Ground-state bootstrap of a circuit of six Josephson junctions on three islands

Superconducting islands 1, 2 and 3 and the ground, 0, are joined by the junctions 1–0, 1–2 (flux phase π), 1–3 (flux phase π), 2–0 (area 2), 2–3 (area 0.5) and 3–0. A junction of the default area, 1, has capacitance C and Josephson energy 15, in units of e²/2C. A further capacitance C joins 1–2. H = 4nᵀc⁻¹n + V, where c is the capacitance matrix in units of C, nⱼ = −i ∂/∂φⱼ counts Cooper pairs, with no cut-off, and
  V = −15 cos φ₁ − 30 cos φ₂ − 15 cos φ₃ + 15 cos(φ₁ − φ₃) + 15 cos(φ₁ − φ₂) − 7.5 cos(φ₂ − φ₃).
Bound the ground energy E₀ on both sides.

Bounds, including derived ones, are rounded outwards (lower ones down, upper ones up). Gaps and growth factors come from the printed numbers.

Here c = [4, −2, −1; −2, 4.5, −0.5; −1, −0.5, 2.5], so the charging energy is (88n₁² + 88n₁n₂ + 88n₁n₃ + 72n₂² + 64n₂n₃ + 112n₃²)/55. The ground state is invariant under (φ₁, φ₂, φ₃) → (−φ₁, −φ₂, −φ₃). For an angle θ, write i[H, θ] = 2κm with [θ, m] = i, and V′ = i[m, V]. The stationarity of m sin tθ is the recursion 2κt⟨m cos tθ m⟩ = ⟨V′ sin tθ⟩ − ½κt³⟨cos tθ⟩. For instance, at t = 1:
  θ = φ₁: κ = 1.6, m = n₁ + 0.5n₂ + 0.5n₃, V′ = 15 sin φ₁ + 15 sin φ₂ + 7.5 sin φ₃ − 7.5 sin(φ₁ − φ₃) − 7.5 sin(φ₁ − φ₂)
    ⟨m cos θ m⟩ = (150 − 16⟨cos φ₁⟩ − 75⟨cos φ₂⟩ − 75⟨cos φ₃⟩ − 150⟨cos 2φ₁⟩ − 150⟨cos(φ₁ + φ₂)⟩ − 75⟨cos(φ₁ + φ₃)⟩ + 75⟨cos(φ₁ − φ₃)⟩ + 150⟨cos(φ₁ − φ₂)⟩ + 75⟨cos(2φ₁ − φ₃)⟩ + 75⟨cos(2φ₁ − φ₂)⟩)/64
  θ = φ₁ − φ₃: κ = 112/55, m = (11n₁ + 3n₂ − 17n₃)/28, V′ = (165 sin φ₁ + 90 sin φ₂ − 255 sin φ₃ − 420 sin(φ₁ − φ₃) − 120 sin(φ₁ − φ₂) + 150 sin(φ₂ − φ₃))/28
    ⟨m cos θ m⟩ = (−23100 + 14025⟨cos φ₁⟩ + 9075⟨cos φ₃⟩ − 3136⟨cos(φ₁ − φ₃)⟩ + 8250⟨cos(φ₁ − φ₂)⟩ − 6600⟨cos(φ₂ − φ₃)⟩ − 9075⟨cos(2φ₁ − φ₃)⟩ − 4950⟨cos(φ₁ + φ₂ − φ₃)⟩ − 14025⟨cos(φ₁ − 2φ₃)⟩ + 4950⟨cos(φ₁ − φ₂ − φ₃)⟩ + 23100⟨cos(2φ₁ − 2φ₃)⟩ + 6600⟨cos(2φ₁ − φ₂ − φ₃)⟩ − 8250⟨cos(φ₁ + φ₂ − 2φ₃)⟩)/12544

For a real periodic F, H is the local energy ε = (H exp F)/exp F plus a positive form in the operators ∂ⱼ − ∂ⱼF. Take
  F = 0.9 cos φ₁ + 2.9 cos φ₂ + 1.3 cos φ₃ − 1.3 cos(φ₁ − φ₃) − 1.7 cos(φ₁ − φ₂) + 0.7 cos(φ₂ − φ₃)
  ∂₁F = −0.9 sin φ₁ + 1.3 sin(φ₁ − φ₃) + 1.7 sin(φ₁ − φ₂)
  ∂₂F = −2.9 sin φ₂ − 1.7 sin(φ₁ − φ₂) − 0.7 sin(φ₂ − φ₃)
  ∂₃F = −1.3 sin φ₃ − 1.3 sin(φ₁ − φ₃) + 0.7 sin(φ₂ − φ₃)
  ε = (−33056 − 24642 cos φ₁ − 72334 cos φ₂ − 35456 cos φ₃ + 1782 cos 2φ₁ + 5742 cos(φ₁ + φ₂) + 2574 cos(φ₁ + φ₃) + 33776 cos(φ₁ − φ₃) + 33028 cos(φ₁ − φ₂) + 15138 cos 2φ₂ + 6032 cos(φ₂ + φ₃) − 25993 cos(φ₂ − φ₃) + 4732 cos 2φ₃ − 2574 cos(2φ₁ − φ₃) − 3366 cos(2φ₁ − φ₂) − 2262 cos(φ₁ + φ₂ − φ₃) − 5746 cos(φ₁ − 2φ₃) − 1326 cos(φ₁ − φ₂ + φ₃) + 3588 cos(φ₁ − φ₂ − φ₃) − 6902 cos(φ₁ − 2φ₂) + 4060 cos(2φ₂ − φ₃) + 3640 cos(φ₂ − 2φ₃) + 4732 cos(2φ₁ − 2φ₃) + 3536 cos(2φ₁ − φ₂ − φ₃) + 5202 cos(2φ₁ − 2φ₂) − 3640 cos(φ₁ + φ₂ − 2φ₃) − 2380 cos(φ₁ − 2φ₂ + φ₃) + 1470 cos(2φ₂ − 2φ₃))/2750
A sum of squares proves ε ≥ −56.63, so E₀ ≥ −56.63.

At level L, an operator O combines products of up to L of V's exponentials, and of up to L − 1 with one nⱼ. Every state has ⟨O†O⟩ ≥ 0, and the ground state is stationary and has ⟨O†[H, O]⟩ ≥ 0 too. The least and greatest ⟨H⟩ that they allow bound E₀, by exactly checked semidefinite duals. The gap is from the lower bound to the best trial energy, relative to the zero-point energy, E₀ − min V ≈ 11.7.

L | operators | lower, from ⟨O†O⟩ alone | lower | upper | gap | seconds
1 | 16 | −56.41 | −56.34 | none | 0.042 | 0.2
2 | 94 | −55.8509 | −55.8453 | −55.17 | 9.4×10⁻⁵ | 34

Trial states give E₀ ≤ −52.59 (a product state) and E₀ ≤ −55.8442 (all |nⱼ| ≤ 13). With constraints left out at level 2:

restriction | lower | distance from the best trial energy grows by
only multiples of one term's angle | −55.8469 | ×2.5
⟨O†[H, O]⟩ ≥ 0 only at level 1, stationarity kept | −55.8503 | ×5.5
no new operator uses φ₁ | −55.8460 | ×1.6

The constraints bound other means too. The last two columns are uncertified.

mean of | certified at level 2, with ⟨H⟩ ≤ the trial energy | an optimum of ⟨O†O⟩ ≥ 0 at level 1 | product state
cos φ₁ | [−0.78870, −0.78848] | −0.76 | −0.88
cos(φ₁ − φ₂) | [−0.86962, −0.86943] | −0.86 | −0.83
cos(φ₁ − φ₃) | [−0.86489, −0.86471] | −0.86 | −0.80
cos φ₂ | [0.91826, 0.91833] | 0.92 | 0.94

The mean of −15 cos φ₁ is provably positive, so that term is frustrated. O = −0.6 sin φ₁ + 0.6 sin φ₂ + 0.2 sin φ₃ − 0.3 sin(φ₁ − φ₃) − sin(φ₁ − φ₂) − 0.1 sin(φ₂ − φ₃) has zero mean, ⟨O[H, O]⟩ ≤ 3.431 and ⟨O²⟩ ≥ 1.027, so E₁ − E₀ ≤ 3.341 (diagonalization gives 3.262). With a flux phase of π on junction 2–3 instead, level 2 and a trial state put E₀ in [−42.8091, −42.8070], higher by at least 13.0. The harmonic approximation min V + ½Σω, with min V ≈ −67.5 and ω ≈ 2.85, 9.83, 10.95, gives −55.685, which is provably too high.